Bound states of a network with eleven attractive vertices and four leads

The wires are AB, BC, BE, CD, DE, EF, FG, GH, GI, HJ, HL, IK, JL of length 1. Half-infinite leads start at B, E, I and K. A continuous ψ has the energy ∫ψ′² + Σαψ(vertex)², with α = −3/2 at A, B, C and L; α = −1 at F, G, H, I, J and K; α = −1/2 at D; α = 0 at E. Count the levels λ = −κ² below the continuum, and bound them.

Bounds on λ and κ are rounded outwards (lower ones down, upper ones up), and for the supersolution κ coth κℓ is rounded down and κ/sinh κℓ up. Percentages and factors come from the printed bounds, and are rounded up.

For given vertex values, named after the vertices, the least energy is approached with ψ linear on the wires and nearly constant on the leads:

−A²/2 + 3B²/2 + C²/2 + 3D²/2 + 3E² + F² + 2G² + 2H² + I² + J² + L²/2 − 2AB − 2BC − 2BE − 2CD − 2DE − 2EF − 2FG − 2GH − 2GI − 2HJ − 2HL − 2IK − 2JL
= −(1/2)(A + 2B)² + (7/2)(B − 2C/7 − 2E/7)² + (3/14)(C − 14D/3 − 4E/3)² − (19/6)(D + 14E/19)² + (77/19)(E − 19F/77)² + (58/77)(F − 77G/58)² + (39/58)(G − 58H/39 − 58I/39)² − (19/39)(I + 58H/19 + 39K/19)² + (39/19)(K + 58H/39)² + (20/39)(H − 39J/20 − 39L/20)² − (19/20)(J + 59L/19)² + (293/38)L².

With four negative squares, there are exactly four negative levels.

Cutting every wire at its midpoint lowers all levels, and forcing ψ = 0 at a vertex's neighbours raises the lowest. Either way, each attractive vertex is left at the centre of a star, whose κ solves one equation.

vertex | cut star | pinned star
A | κ[tanh(κ/2)] = 3/2, κ ≤ 1.981 | κ[coth(κ)] = 3/2, κ ≥ 1.28
B | κ[1 + 3 tanh(κ/2)] = 3/2, κ ≤ 0.732 | unbound: Σ1/ℓ = 3 ≥ 3/2
C, L | κ[2 tanh(κ/2)] = 3/2, κ ≤ 1.307 | unbound: Σ1/ℓ = 2 ≥ 3/2
D | κ[2 tanh(κ/2)] = 1/2, κ ≤ 0.723 | unbound: Σ1/ℓ = 2 ≥ 1/2
F, J | κ[2 tanh(κ/2)] = 1, κ ≤ 1.044 | unbound: Σ1/ℓ = 2 ≥ 1
G, H | κ[3 tanh(κ/2)] = 1, κ ≤ 0.84 | unbound: Σ1/ℓ = 3 ≥ 1
I | κ[1 + 2 tanh(κ/2)] = 1, κ ≤ 0.624 | unbound: Σ1/ℓ = 2 ≥ 1
K | κ[1 + tanh(κ/2)] = 1, κ ≤ 0.739 | unbound: Σ1/ℓ = 1 ≥ 1

So −3.93 ≤ λ₁ ≤ −1.63.

For given vertex values, the least energy plus κ²∫ψ² is a quadratic form. Its matrix Q has the diagonal α + κ×(leads) + Σκ coth κℓ and the off-diagonals −κ/sinh κℓ. At κ = 1.46, (κ coth κℓ, κ/sinh κℓ) is (1.626, 0.717) for ℓ = 1. Rounded down and applied to (52, 9, 5, 2, 2, 1, 1, 1, 1, 1, 1, 1), Q gives

A: 0.126×52 − 0.717×9 = 0.099
B: 4.838×9 − 0.717×(52 + 5 + 2) = 1.239
C: 1.752×5 − 0.717×(9 + 2) = 0.873
D: 2.752×2 − 0.717×(5 + 2) = 0.485
E: 6.338×2 − 0.717×(9 + 2 + 1) = 4.072
F: 2.252×1 − 0.717×(2 + 1) = 0.101
G: 3.878×1 − 0.717×(1 + 1 + 1) = 1.727
H: 3.878×1 − 0.717×(1 + 1 + 1) = 1.727
I: 3.712×1 − 0.717×(1 + 1) = 2.278
J: 2.252×1 − 0.717×(1 + 1) = 0.818
K: 2.086×1 − 0.717×1 = 1.369
L: 1.752×1 − 0.717×(1 + 1) = 0.318

Such a positive vector with no negative row (a supersolution) makes Q positive semidefinite, so λ₁ ≥ −2.1316. In general Q has one negative pivot for each level below −κ². Take the pivots from A to L.

At κ = 1.45 they are 0.119, 0.447, 0.578, 1.84, 0.271, 0.328, 2.28, 3.63, 3.45, 2.09, 1.92, 1.24, and at 1.449 the negative one is E's −2.5, so −2.1025 ≤ λ₁ ≤ −2.0996.
At κ = 1.027 they are −0.171, 7.68, 1.07, 1.49, 4.35, 1.49, 2.51, 2.70, 2.37, 1.39, 1.06, 0.0029, and at 1.026 the negative ones are A's −0.17 and L's −0.00084, so −1.0548 ≤ λ₂ ≤ −1.0526.
At κ = 0.691 they are −0.346, 5.13, 0.642, 0.477, 1.10, 0.529, 0.848, 1.45, 0.293, −0.680, 3.94, 0.107, and at 0.69 the negative ones are A's −0.35, I's −0.013 and L's −0.080, so −0.4775 ≤ λ₃ ≤ −0.4761.
At κ = 0.59 they are −0.387, 4.74, 0.539, 0.071, −19.0, 1.27, 1.64, 1.80, 1.11, 0.657, −0.191, 0.055, and at 0.589 the negative ones are A's −0.39, E's −21, K's −0.20 and L's −0.0055, so −0.3481 ≤ λ₄ ≤ −0.3469.

Against those upper bounds, κ² of the deepest cut stars overstates the binding energies by at most 87%, 63%, a factor of 3.6 and a factor of 3.2, and the supersolution, with κ set just above the numerical ground state's, overstates the first by at most 1.6%.